A one-dimensional atom ABC with contact forces

The real line holds one particle A of mass 4 and charge −1, one particle B of mass 1 and charge −1 and a fixed centre C of charge 1. H = Σpᵢ²/2mᵢ + Σgᵢⱼδ(xᵢ − xⱼ) over three pairs (ħ = 1), with the charges' products g(AB) = 1, g(AC) = −1 and g(BC) = −1. Is ABC stable, and where is the bottom E of its spectrum?

Decimal bounds, including those on the margin of stability, are rounded outwards (lower ones down, upper ones up). Percentages come from the printed bounds.

A pair of reduced mass μ has the cusp exp(−κ|x|), with κ = −μg: κ(AB) = −1 × 4/5 = −4/5, κ(AC) = 1 × 4 = 4 and κ(BC) = 1 × 1 = 1. So AC is bound at −½ × 4 × 1 = −2 and BC is bound at −½ × 1 × 1 = −1/2.

Share each particle's kinetic energy equally among its attractive pairs (one for A, one for B), which then have reduced masses μ(AC) = 4 and μ(BC) = 1. Dropping the AB repulsion leaves E ≥ −Σμg²/2 = −5/2 = −2.5000.

Barta: E is at least the least Hψ/ψ of any positive ψ. The product ψ of the three cusps cancels every δ, and decays in each gap at the rate a = Σκ of the pairs spanning it. With vᵢ = −∂ᵢ ln ψ/mᵢ, the three orderings up to reflection have
ordering | a | v | Hψ/ψ = −Σ½mv² | probability
ABC | 16/5, 5 | −4/5, −9/5, 0 | −32/25 − 81/50 = −29/10 | 1/42
ACB | 16/5, 1/5 | −4/5, 0, 1/5 | −32/25 − 1/50 = −13/10 | 25/42
BAC | 1/5, 5 | −1/5, −6/5, 0 | −1/50 − 72/25 = −29/10 | 8/21
The least value, in ABC and BAC, proves E ≥ −29/10 = −2.9000. The probabilities go as 1/Πa, and averaging gives E ≤ −409/210 ≤ −1.9476.

The v need not be a gradient. Squaring ∂ᵢ + mᵢvᵢ proves E ≥ −max Σ½mv² whenever the separation speeds of two neighbours, before and after their exchange, add up to at least −2g: −2 for AB, 2 for AC and 2 for BC. The centre C keeps v = 0. The optimum rounds to this, with v reversed and negated in mirror images.
ordering | v | Σ½mv²
ABC | −0.54, −1.71, 0 | 2.04525
ACB | −1, 0, 0.29 | 2.04205
BAC | −0.17, −1, 0 | 2.01445
In ACB, for instance, AC has 1 + 1 = 2 with CAB and CB has 0.29 + 1.71 = 2 with ABC. Hence E ≥ −2.04525.

For an upper bound, let the rate in a gap depend freely on the two groups that it separates: a = 3.8 for A–BC, 0.13 for B–AC and 4.3 for C–AB.
ordering | probability | v | Σ½mv² | contacts Σga
ABC | 0.0158 | −0.95, −0.5, 0 | 1.930 | 3.8 − 4.3 = −0.5
ACB | 0.5225 | −0.95, 0, 0.13 | 1.813 | −3.8 − 0.13 = −3.93
BAC | 0.4617 | −0.13, −1.0425, 0 | 2.182 | 0.13 − 4.3 = −4.17
The unrounded entries give E ≤ −2.0011, and sums of 3, 8 and 24 such functions give −2.0111, −2.0157 and −2.0166 (0.34 s).

Against E ≤ −2.0166, relative gaps are 24% for shared kinetic energy, 44% for Barta and 0.62% for the unrounded v, whose bound is −2.0292 (4 ms). Dropping the AB repulsion lowers that to −2.500. Uncertified, the optimum's multipliers (and the trial state) give probability 0.493 (0.508) to ACB, 0.469 (0.468) to BAC and 0.038 (0.024) to ABC, while ⟨δ⟩ is 0.16 (0.15) for AB, 3.93 (3.96) for AC and 0.29 (0.22) for BC.

Thresholds are −2 for B + AC, −1/2 for A + BC and 0 for C + AB. So ABC is stable, by at least 0.0166 and at most 0.0292, against B + AC.